The hyperfine ground state of an organic radical with 12 nuclei

A spin 1/2, S₁, has H = Σ A S₁·I (model values, MHz) with 1 × ¹⁴N (I = 1, A = 50), 2 × ²H (I = 1, A = 24), 3 × ¹H (I = 1/2, A = 15) and 6 × ¹H (I = 1/2, A = 1). Bound the lowest energy E₀.

Bounds are rounded outwards (lower ones down, upper ones up), term by term in the sums for δ. Errors come from the printed bounds.

E₀ is at least the sum of the minima of H's parts, and for spins a ≤ b a dot product lies between −a(b+1) and ab. Nucleus by nucleus, E₀ ≥ −50×(1/2)×(1 + 1) − 2×24×(1/2)×(1 + 1) − 3×15×(1/2)×(1/2 + 1) − 6×1×(1/2)×(1/2 + 1) = −136.25.

Call the groups' total spins S₂ to S₅. A star of bonds has no sign problem, so by Perron–Frobenius the ground state has each at its largest size, K = 1 for S₂, 2×1 = 2 for S₃, 3×1/2 = 3/2 for S₄ and 6×1/2 = 3 for S₅. Lieb–Mattis gives its total spin, S = |1 + 2 + 3/2 + 3 − 1/2| = 7. The collinear state gives E₀ ≤ −(1/2)×(50×1 + 24×2 + 15×3/2 + 1×3) = −61.75, and group by group E₀ ≥ −50×(1/2)×(1 + 1) − 24×(1/2)×(2 + 1) − 15×(1/2)×(3/2 + 1) − 1×(1/2)×(3 + 1) = −106.75.

Slice the couplings into nested layers, each with one coupling to a sum of spins S(…):
  26 S₁·S₂ ≥ −26×(1/2)×(1 + 1) = −26
  9 S₁·S(2,3) ≥ −9×(1/2)×(3 + 1) = −18
  14 S₁·S(2,3,4) ≥ −14×(1/2)×(9/2 + 1) = −38.5
  S₁·S(2,3,4,5) ≥ −1×(1/2)×(15/2 + 1) = −4.25
So E₀ ≥ −86.75.

For spin 1/2 and A > 0 the ground state has every group up and the central spin down, mixed with single flip-flops. Its energy is −ΣAK/2 − δ, where the secular equation reads δ = Σ A²K/(2ΣAK + 2δ − A). Here 2ΣAK = 247 and A²K = 50²×1 = 2500, 24²×2 = 1152, 15²×3/2 = 337.5, 1²×3 = 3. The right side falls with δ, so upper and lower bounds alternate, starting from half the largest A:
  δ ≤ 25 gives δ ≥ 2500/247 + 1152/273 + 337.5/282 + 3/296 ≥ 10.12 + 4.21 + 1.19 + 0.01 = 15.53
  δ ≥ 15.53 gives δ ≤ 2500/228.06 + 1152/254.06 + 337.5/263.06 + 3/277.06 ≤ 10.97 + 4.54 + 1.29 + 0.02 = 16.82
  δ ≤ 16.82 gives δ ≥ 2500/230.64 + 1152/256.64 + 337.5/265.64 + 3/279.64 ≥ 10.839 + 4.488 + 1.27 + 0.01 = 16.607
  δ ≥ 16.607 gives δ ≤ 2500/230.214 + 1152/256.214 + 337.5/265.214 + 3/279.214 ≤ 10.86 + 4.497 + 1.273 + 0.011 = 16.641
So E₀ ≥ −(247/4 + 16.641) = −78.391, and E₀ ≤ −78.357.

From above, couple spins of sizes a and b to c (a ⊗ b → c), step by step. In a coupled state Sᵢ acts as gᵢS(X) (projection theorem), with g = 1 at first. Joining X to Y adds the energy G times the product S(X)·S(Y), where G = Σ A gᵢgⱼ over the bonds between them:
  Align S(2,3,4) to 9/2: g = 2/9 for spin 1, 1/3 for spin 3/2 and 4/9 for spin 2.
  S₁ with S(2,3,4), 1/2 ⊗ 9/2 → 4: product (20 − 0.75 − 24.75)/2 = −2.75, G = 50×(2/9) + 24×(4/9) + 15×(1/3) = 241/9, energy −2651/36; g scales by (0.75 − 2.75)/20 = −1/10 and 11/10.
  S(1,2,3,4) with S₅, 4 ⊗ 3 → 7: product (56 − 20 − 12)/2 = 12, G = 1×(−1/10) = −0.1, energy −1.2.
So E₀ ≤ −2651/36 − 1.2 < −74.838, with S = 7.

Diagonalizing 5 states certifies −78.3851 ≤ E₀ ≤ −78.3850 MHz. Measured from the upper end, and relative to the 16.635 that it gains below the collinear state, the errors are 348% for nuclei, 171% for groups, 50% for layers, 0.036% for δ's lower bound on E₀ and 21% for the coupled state. At total Sᶻ = 7, ⟨Sᶻ⟩ ≈ −0.378 for S₁, 0.917 for S₂, 1.969 for S₃, 1.492 for S₄ and 3.000 for S₅.